Diffusion coefficient of a two-lane exclusion process

Each site of an infinite chain is a rung, with no particle (0), one in the upper (U) or lower (L) lane, or both (2). Strings of adjacent sites change at these rates:
U0 ⇌ 0U: 2 both ways
UL ⇌ 02: 4 both ways
20 ⇌ LU: 4 both ways
2L ⇌ L2: 8 both ways
L0 ⇌ 0L: 1 both ways
LU ⇌ 02: 2 both ways
20 ⇌ UL: 2 both ways
2U ⇌ U2: 4 both ways
U ⇌ L: 1 both ways
In equilibrium the sites are independent, and 0, U, L, 2 have probabilities 1/4, 1/4, 1/4, 1/4. Particles are conserved, so there is no gap: if nothing else is conserved, hydrodynamics predicts that a wave of small wave number k relaxes at the rate Dk². Bound the Green–Kubo coefficient D.

Bounds are rounded outwards (lower ones down, upper ones up). Percentages come from the printed bounds, and the one after “at least” is rounded down.

The density is 1, and the particle number's variance per site is χ = 1/2. By the Varadhan–Spohn formula, Dχ is the infimum of ΣPc(d + δG)². The sum is over the forward moves, of probability P, rate c and particle displacement d, and δG is the change in any weighted count G of local patterns. G = 0 gives Dχ ≤ (1/16)(2) + (1/16)(4) + (1/16)(4) + (1/16)(8) + (1/16) + (1/16)(2) + (1/16)(2) + (1/16)(4) = 27/16, so D ≤ 27/8.

Upper bounds. Let N count a pattern, with * for any site. Scaling one count optimally removes b²/A, where b = ΣPc·d·δG and A = ΣPc·δG². For G = N(2L) − N(L2), the flux Pc splits by (d, δG), apart from (0, 0), as (0, −1): 3/64, (0, 1): 3/64, (1, −2): 33/256, (1, −1): 41/128, (1, 0): 213/256, (1, 1): 25/64, (1, 2): 1/64. The distinct gains from a pattern of up to 2 sites that contains no 0, alone or less its mirror image:
G | b | A | D ≤
N(UL) | 1/64 | 15/16 | 3.375
N(U2) | −1/32 | 17/32 | 3.372
N(L2) | 5/64 | 5/8 | 3.356
N(LU) − N(UL) | −1/32 | 151/128 | 3.374
N(2U) − N(U2) | 1/16 | 75/64 | 3.369
N(2L) − N(L2) | −5/32 | 177/128 | 3.340
Together, N(2L) − N(L2) and N(LU) − N(UL) have A = [[177,107], [107,151]]/128 and b = (−5/32, −1/32). The weights −A⁻¹b = (0.170, −0.0937) remove b·A⁻¹b, and give D ≤ 3.328.

Lower bounds. Take other reversible rates a, of either sign, on the same moves, such that forward minus backward rates in a window equal h(window less its last site) − h(window less its first). Then ΣPa·δG = 0 for every G, and Cauchy–Schwarz gives Dχ ≥ (ΣPad)²/Σ(Pa²/c).
With each rule padded to 2 sites (an odd extra site goes on the right), take a = 4 for U0→0U, 7 for UL→02, 7 for 20→LU, 10 for 2L→L2, 1 for L0→0L, 4 for LU→02, 4 for 20→UL, 7 for 2U→U2, and otherwise 0. Then h = 4[U] + [L] + 11[2], where brackets test a pattern. So Dχ ≥ (11/4)²/(297/64), and D ≥ 88/27.

Optimizing over all patterns, or all such rates, within a window:
sites | independent choices of a | D ≥ | D ≤ | seconds
2 | 4 | 3.259 | 3.328 | <0.01
3 | 10 | 3.279 | 3.319 | 0.06
4 | 51 | 3.302 | 3.3154 | 1
5 | 192 | 3.3079 | – | 3

So 3.3079 ≤ D ≤ 3.3154, a width of 0.23% of the upper bound. The uncorrelated estimate G = 0 is too high by at least 1.7%. With the same rates at other densities (a on 4 sites, G on 3):
density | bound from G = 0 | D ≥ | D ≤
1/5 | 1.815 | 1.801 | 1.804
1/2 | 2.344 | 2.305 | 2.312
3/2 | 4.594 | 4.523 | 4.545
9/5 | 5.415 | 5.376 | 5.391